26 particles with the Coulomb repulsion 1/r in a periodic 3D cell

26 identical classical particles lie in a periodic cell of volume 26, which is a cube. They and their images interact by v(r) = 1/r, in a uniform neutralizing background. Enclose e₀, the least value of the energy per particle e.

Bounds are rounded outwards (lower ones down, upper ones up). Gaps come from the printed bounds.

The edges are 2.962, 2.962, 2.962, and the wave exp(2πik·x) with indices (n₁ n₂ n₃) has k² = q/8.776, where q = n₁² + n₂² + n₃². Take Ewald's split v = s + w with s = erfc(√π r)/r, and let a hat denote the Fourier transform. Then e = b + ½ Σ s(r) + ½ Σ m ŵ(k). The first sum is over a particle's partners and images, averaged over particles, and the second over k ≠ 0, with m = |Σ exp(2πik·x)|²/676. The constant is b = [−ŝ(0) − w(0)]/2 = −1.5. Both sums are nonnegative, and a particle's own images give 1.13×10⁻¹³, so e₀ ≥ −1.5000.

A Bravais lattice fits if its reciprocal basis has integer indices with determinant ±26. The best found are:
basis | q | first three r (partners) | ½ Σ s | ½ Σ m ŵ | e, at most
(1 0 3) (3 −1 0) (0 3 1) | 10, 10, 10 | 1.087 (6), 1.162 (6), 1.591 (6) | 0.0272 | 0.0306 | −1.4422
(2 −1 −2) (1 0 3) (1 3 1) | 9, 10, 11 | 0.98 (2), 1.081 (2), 1.105 (2) | 0.03089 | 0.03363 | −1.4354
(2 −1 −2) (1 2 −2) (2 2 2) | 9, 9, 12 | 0.919 (2), 1.162 (6), 1.232 (4) | 0.0360 | 0.0379 | −1.4261
(2 2 0) (3 −1 −1) (1 0 3) | 8, 11, 10 | 0.967 (2), 0.993 (2), 1.173 (2) | 0.03578 | 0.03955 | −1.4246
None of 304 numerical descents beats the first.

Following Delsarte and Yudin, move a function g(x) = Σ g_k cos(2πk·x)/26 from the first sum to the second. Both stay nonnegative if g lies below s summed over images and g_k ≥ −ŵ(k), and the bound rises by [g₀ − g(0)]/2. Linear programs find g, and Taylor bounds on boxes prove the inequality. Gaps are relative to the 0.0578 between b and the upper bound. Unused waves have g_k = 0, so their ½ Σ m ŵ is dropped, which is listed for the best trial on the same scale. The relaxed (dual) optimum can give an unused wave an impossible m ≤ −0.002, and the first with k² < 5.5 is named.
q up to | waves | lower bound | gap | dropped | violated | seconds
3 | 26 | −1.4935 | 89% | 53% | m(2 0 0) = −0.71 | 0.1
6 | 80 | −1.4764 | 59% | 53% | m(2 2 0) = −0.15 | 0.2
10 | 146 | −1.4742 | 55% | 12% | m(3 2 2) = −0.076 | 0.3
21 | 436 | −1.4467 | 7.8% | under 0.1% | m(3 3 2) = −0.083 | 0.7
32 | 750 | −1.4455 | 5.7% | under 0.1% | m(5 2 2) = −0.041 | 1.3
42 | 1188 | −1.4454 | 5.5% | under 0.1% | m(6 3 0) = −0.0082 | 1.8
So −1.4454 ≤ e₀ ≤ −1.4422.

Some waves of the best certificate, with m averaged over those related by symmetry (uncertified; 0 means zero within the solvers' tolerance):
indices | number | q | k | ŵ | ŵ + g_k | m, relaxed | m, trial
(1 0 0) | 6 | 1 | 0.338 | 1.95 | 1.96 | 0 | 0
(1 1 0) | 12 | 2 | 0.477 | 0.683 | 0.673 | 0 | 0
(1 1 1) | 8 | 3 | 0.585 | 0.318 | 0.300 | 0 | 0
(2 0 0) | 6 | 4 | 0.675 | 0.167 | 0.142 | 0 | 0
(2 1 0) | 24 | 5 | 0.755 | 0.0933 | 0.0698 | 0 | 0
(2 1 1) | 24 | 6 | 0.827 | 0.0544 | 0.0328 | 0 | 0
(2 2 0) | 12 | 8 | 0.955 | 0.0199 | 0.0037 | 0 | 0
(2 2 1) | 24 | 9 | 1.013 | 0.0124 | 0 | 0.015 | 0
(3 0 0) | 6 | 9 | 1.013 | 0.0124 | 0 | 0.0034 | 0
(3 1 0) | 24 | 10 | 1.067 | 0.00779 | 0 | 0.054 | 0.25
(3 1 1) | 24 | 11 | 1.120 | 0.00495 | 0 | 0.23 | 0
(2 2 2) | 8 | 12 | 1.169 | 0.00317 | 0 | 0.38 | 0.25
(3 2 0) | 24 | 13 | 1.217 | 0.00205 | 0 | 0.11 | 0
(3 2 1) | 48 | 14 | 1.263 | 0.00133 | 0 | 0.0057 | 0.13
(5 4 1) | 48 | 42 | 2.188 | 1.97×10⁻⁸ | 3.8×10⁻⁵ | 0 | 0.13
Over all waves, and from unrounded values, the trial's ½ Σ (ŵ + g_k) m is 8% of the gap, with 4% from (5 4 1), and its pairs' s − g is the rest.

The infinite bcc crystal has e = −1.4442. That lies within the enclosure, so no frustration is proved.